Weighted clusters for the spin-1/2 Heisenberg model on the square-octagon lattice with centred octagons, J = (1, 1, 1)

Spins 1/2 sit on the infinite square-octagon lattice with centred octagons. Its 2D cell has five sites (A, B1 to B4), and B4(1,0) is B4 shifted by (1,0) cells. Each cell's 14 bonds form three symmetry classes:
class 1, J₁ = 1: B1–B2, B1–B4(1,0), B2–B3(0,1), B3–B4(1,−1) (making squares)
class 2, J₂ = 1: B1–B3, B2–B4 (making dimers)
class 3, J₃ = 1: A–B1, A–B1(−1,0), A–B2, A–B2(0,−1), A–B3, A–B3(−1,0), A–B4, A–B4(0,−1) (spokes, making a connected net)
H = Σ J Sᵢ·Sⱼ counts each bond once, with ħ = 1. Bound the ground-state energy per site, e.

Bounds are rounded outwards (lower ones down, upper ones up). Unless stated otherwise, gaps and percentages come from the printed numbers.

Let c₁, c₂, c₃ be the means of ⟨S·S⟩ over each class. Then e = 0.8 c₁ + 0.4 c₂ + 1.6 c₃. Adding angular momenta shows 2c₁ + c₂ ≥ −5/4 on a three-arm star (B1, B2, B3, B4(1,0)), c₂ + 2c₃ ≥ −3/4 on a triangle (A, B1, B3) and c₁ + 2c₃ ≥ −3/4 on a triangle (A, B1, B2). Multiplying by 2/15, 4/15 and 8/15 and summing gives e ≥ −0.7667.

Any state bounds e from above. These repeat a unit along the given cell vectors, perhaps with commuting or disjoint gates on top, so that interval arithmetic can evaluate them on the infinite lattice.
optimized unit | repeated by | e ≤
ten unentangled spins | (1,1) (1,−1) | −0.3666
ten spins with 28 commuting gates exp(−iθSᶻSᶻ), one a bond, in local axes | (1,1) (1,−1) | −0.4988
one 15-site cluster | (1,1) (1,−2) | −0.4890
one 16-site and one 4-site cluster joined by four 4-site gates | (2,0) (0,2) | −0.5188

For Anderson's cluster bound, spread one cell's total couplings, 4 for c₁, 2 for c₂ and 8 for c₃, over the matching terms in a cluster, to make an operator W. Averaged over its symmetry copies, ⟨W⟩ = 5e in the ground state, so e ≥ λ/5 for its lowest eigenvalue λ. The weights can be tuned, and other terms added with weights that cancel over equivalent places, since neither changes that average. These are six of 50 clusters tried with tuned weights, each the best trade-off of bound and simplicity in its size range, except V, picked as a weaker contrast:
I, B1 with its five neighbours: B1, B3, A, A(1,0), B2, B4(1,0)
II, a class-2 bond with its six neighbours: B1, B3, A, A(1,0), B2, B2(0,−1), B4(1,0), B4(1,−1)
III, a class-2 bond with its six neighbours and three further sites: B1, B3, A, A(1,0), B2(0,−1), B2, B4(1,−1), B4(1,0), B1(0,−1), B2(1,−1), A(1,−1)
IV, B1 with its five neighbours and seven further sites: B1, B3, B2, B4(1,0), B3(0,1), A, A(1,0), B4, B2(1,0), A(0,1), A(1,1), B2(0,−1), B4(1,−1)
V, A with its eight neighbours and four further sites: A, B1, B2, B3, B4, B1(−1,0), B2(0,−1), B3(−1,0), B4(0,−1), A(1,0), A(−1,0), A(0,1), A(0,−1)
VI, a class-1 square with its eight neighbours and four further sites: B1, B2, B3(0,1), B4(1,0), B2(1,0), A(1,0), A(1,1), B3, B1(0,1), B4, A, A(0,1), B1(−1,0), B3(−1,1), B1(1,0), B3(1,1)

The table has certified lower bounds on e, with the number of free weights in brackets. The gap is from a row's best bound to the best trial state's energy, relative to that energy's magnitude, 0.5188.
cluster | sites | bonds by class | equal weights | tuned weights | added pair terms | added four-site terms | gap | seconds
I | 6 | 2+1+6 | −0.8738 | −0.6387 (2) | none free | none free | 23% | 0.1
II | 8 | 4+1+8 | −0.7577 | −0.6341 (1) | none free | none free | 22% | 0.3
III | 11 | 6+2+12 | −0.7308 | −0.6090 (17) | −0.6011 (37) | not run | 16% | 0.9
IV | 13 | 6+3+16 | −0.7072 | −0.5993 (10) | −0.5966 (24) | not run | 15% | 3
V | 13 | 4+4+16 | −0.7372 | −0.6692 (1) | none free | none free | 29% | 0.7
VI | 16 | 8+4+20 | −0.6915 | −0.5911 (6) | −0.5902 (16) | not run | 14% | 22
On VI, tuned weights close 58% of the gap from −0.6915 and added pair terms 0.52%. The 11 sites of III beat the 13 of V by 0.0681.

Number the sites of VI from 1 to 16. Each row's terms share its weight evenly.
for | terms | equal weight | mean in a ground state of that W | tuned weight
c₁ | 1–2, 1–4, 2–3, 3–4 | 2 | −0.335 | 3.01
c₁ | 5–15, 5–16, 10–13, 10–14 | 2 | −0.419 | 0.99
c₂ | 1–8, 3–9 | 1 | −0.457 | 0.85
c₂ | 2–10, 4–5 | 1 | −0.299 | 1.15
c₃ | 1–6, 1–11, 3–7, 3–12 | 1.6 | 0.167 | 2.5
c₃ | 2–11, 2–12, 4–6, 4–7 | 1.6 | −0.285 | 2.6
c₃ | 5–6, 5–7, 10–11, 10–12 | 1.6 | 0.194 | 1.47
c₃ | 6–8, 7–9, 8–11, 9–12 | 1.6 | −0.322 | 0.68
c₃ | 6–15, 7–16, 11–13, 12–14 | 1.6 | −0.498 | 0.75
Equal weights let c₃ be −0.498 on 6–15 but 0.194 on the equivalent 5–6. Tuning gives these two terms the weights 0.19 and 0.37, and both means become −0.174 in a mixture of the tuned W's lowest states. For total Sᶻ = 0, 1, 2, 3, 4, W's lowest levels are −2.9554, −2.9554, −2.9554, −2.7684, −2.4905, and no other sector goes below the least of them. With these rounded weights, interval Cholesky factorization proves W ≥ −2.9554, so e ≥ −0.5911.

That optimum still tells apart operators that the lattice makes equivalent. Added terms equalize the sets (a) and (b) in turn, each the best of up to four tried, using three of the ten further free weights.
set | added terms | mean just before its turn | weight
(a) | S·S on 5–10 | 0.098 | −0.07
(a) | S·S on 8–9 | 0.163 | 0.07
(b) | S·S on 1–3 | 0.127 | −0.034
(b) | S·S on 2–4 | 0.131 | −0.016
(b) | S·S on 13–14, 15–16 | 0.171 | 0.05
The nine earlier weights are now 2.94, 1.06, 0.819, 1.181, 2.473, 2.587, 1.564, 0.633, 0.743. With this rounding, W ≥ −2.9515, so e ≥ −0.5903, a gain of 0.0008. With unrounded weights, the two steps bring 67% and 33% of the gain. The table's −0.5902 comes from a separate certificate, with all 16 free weights tuned to seven decimals.

The best lower bound is the table's entry for VI with added pair terms, whose certificate isn't printed. So −0.5902 ≤ e ≤ −0.5188, which is 0.1522 to 0.2236 below the unentangled state's −0.3666. Diagonalizing 20 sites with periods (2,0) (0,2) gives an uncertified −0.5658.
uncertified mean | optimum of cluster VI | best trial state | difference × coefficient in e
c₁ | −0.2541 | −0.2742 | −0.0161
c₂ | −0.2679 | −0.2896 | −0.0087
c₃ | −0.1748 | −0.1148 | 0.0960
The last column adds up to 0.0712, which differs from cluster VI's gap of 0.0714 owing to rounding.

Retuning cluster IV, without added terms, at other values of J₃ gives these bounds, beside its uncertified means:
J₃ | e ≥ | c₁ | c₂ | c₃
0.25 | −0.4747 | −0.40 | −0.36 | −0.03
0.5 | −0.4945 | −0.37 | −0.36 | −0.07
0.75 | −0.5362 | −0.30 | −0.33 | −0.14
1.25 | −0.6744 | −0.22 | −0.25 | −0.20
1.5 | −0.7573 | −0.19 | −0.21 | −0.22
2 | −0.9416 | −0.14 | −0.13 | −0.24
Used as a trial state at another J₃, the original ground state has energy e + (1.6 c₃)(J₃ − 1), which can't be below that row's bound. Since e ≤ −0.5188, J₃ = 2 gives c₃ ≥ (−0.9416 + 0.5188)/1.6 ≥ −0.265 and J₃ = 0.25 gives c₃ ≤ (−0.4747 + 0.5188)/(−1.2) ≤ −0.036.